Barta's bound for the Heisenberg model on a 10-site fragment of the body-centred cubic lattice

For 10 spins 1/2, H = Σ Sᵢ·Sⱼ over 14 bonds: 1–3, 1–4, 2–3, 2–4, 3–5, 3–6, 4–5, 4–6, 4–7, 5–8, 6–8, 7–8, 8–9, 8–10. Bound the lowest energy E with total Sᶻ = 2, and the step from E to the lowest energy with Sᶻ = 3.

Bounds are rounded outwards (lower ones down, upper ones up) unless marked “about”. Errors and the step's range come from the printed bounds.

Rotating the sublattice {3,4,8} by π about z (Marshall) makes every exchange element −1/2, so E ≥ min Hψ/ψ for any ψ > 0 on the 120 configurations with 3 spins down. By Lieb–Mattis the ground state has spin (7 − 3)/2 = 2, so E is its energy. If a counts antiparallel bonds, ψ = 1 has Hψ/ψ = 3.5 − a. As a is at most 14 and averages 14×2×3×7/(10×9) = 98/15, −10.5 ≤ E ≤ −3.033.

Take ψ = tᵃ with t = 1.29. Exchanging an antiparallel bond's spins adds −½t^(the change in a) to the diagonal energy. The worst configuration at each a:
a | configurations | down spins of the worst | Hψ/ψ
14 | 1 | {3,4,8} | −3.5 − ½(4t⁻⁴ + 6t⁻⁵ + 4t⁻⁶) ≥ −5.497
10 | 4 | {1,4,8} | −1.5 − ½(t⁴ + t⁻¹ + 2t⁻² + t⁻³ + 4t⁻⁴ + t⁻⁵) ≥ −4.969
9 | 9 | {4,5,8} | −1 − ½(t⁵ + 2t⁻¹ + 4t⁻² + 2t⁻³) ≥ −5.230
8 | 14 | {3,5,8} | −0.5 − ½(t⁶ + 2 + 2t⁻¹ + 3t⁻²) ≥ −5.481
7 | 23 | {4,5,6} | −½(2t² + 5t) ≥ −4.890
6 | 39 | {4,5,7} | 0.5 − ½(2t³ + 2t² + 2t) ≥ −4.601
5 | 23 | {1,4,7} | 1 − ½(t⁵ + t⁴ + 2t² + t) ≥ −4.480
4 | 6 | {1,2,3} | 1.5 − ½(4t³) ≥ −2.794
3 | 1 | {8,9,10} | 2 − ½(2t² + t) ≥ −0.310
So E ≥ −5.497. Raising t worsens the row a = 8, and lowering it a = 14. Numerically, those values of a hold 10% and 55% of the true state's weight.

For comparison, H is the sum of the stars of 4 and 5 bonds around {3,4,8}, with the minima −(4 + 2)/4 and −(5 + 2)/4, so E ≥ −1.5 − 2×1.75 = −5.

The eigenvector certifies −4.90901 ≤ E ≤ −4.90900. Barta's and Rayleigh's bounds, each optimized, with parameters counted after symmetry and errors relative to that upper end:
  tᵃ (1 parameter): −5.489 (12%) and −4.659 (5.1%)
  a factor per bond and site (14 parameters): −4.999 (1.8%) and −4.856 (1.1%)
  + pairs at distance 2 (23 parameters): −4.963 (1.1%) and −4.893 (0.33%)
  + all pairs (23 parameters): −4.963 (1.1%) and −4.893 (0.33%)
Rayleigh's best t is about 1.459, and at its unrounded value Barta's bound is about −7.7.

With 2 spins down, such functions give [−2.88165, −2.88164]. So by them alone the step lies between −2.88165 + 4.893 = 2.01135 and −2.88164 + 4.963 = 2.08136. That sector's eigenvector certifies [−2.88165, −2.88164], and the two eigenvectors narrow the difference to [2.02735, 2.02737].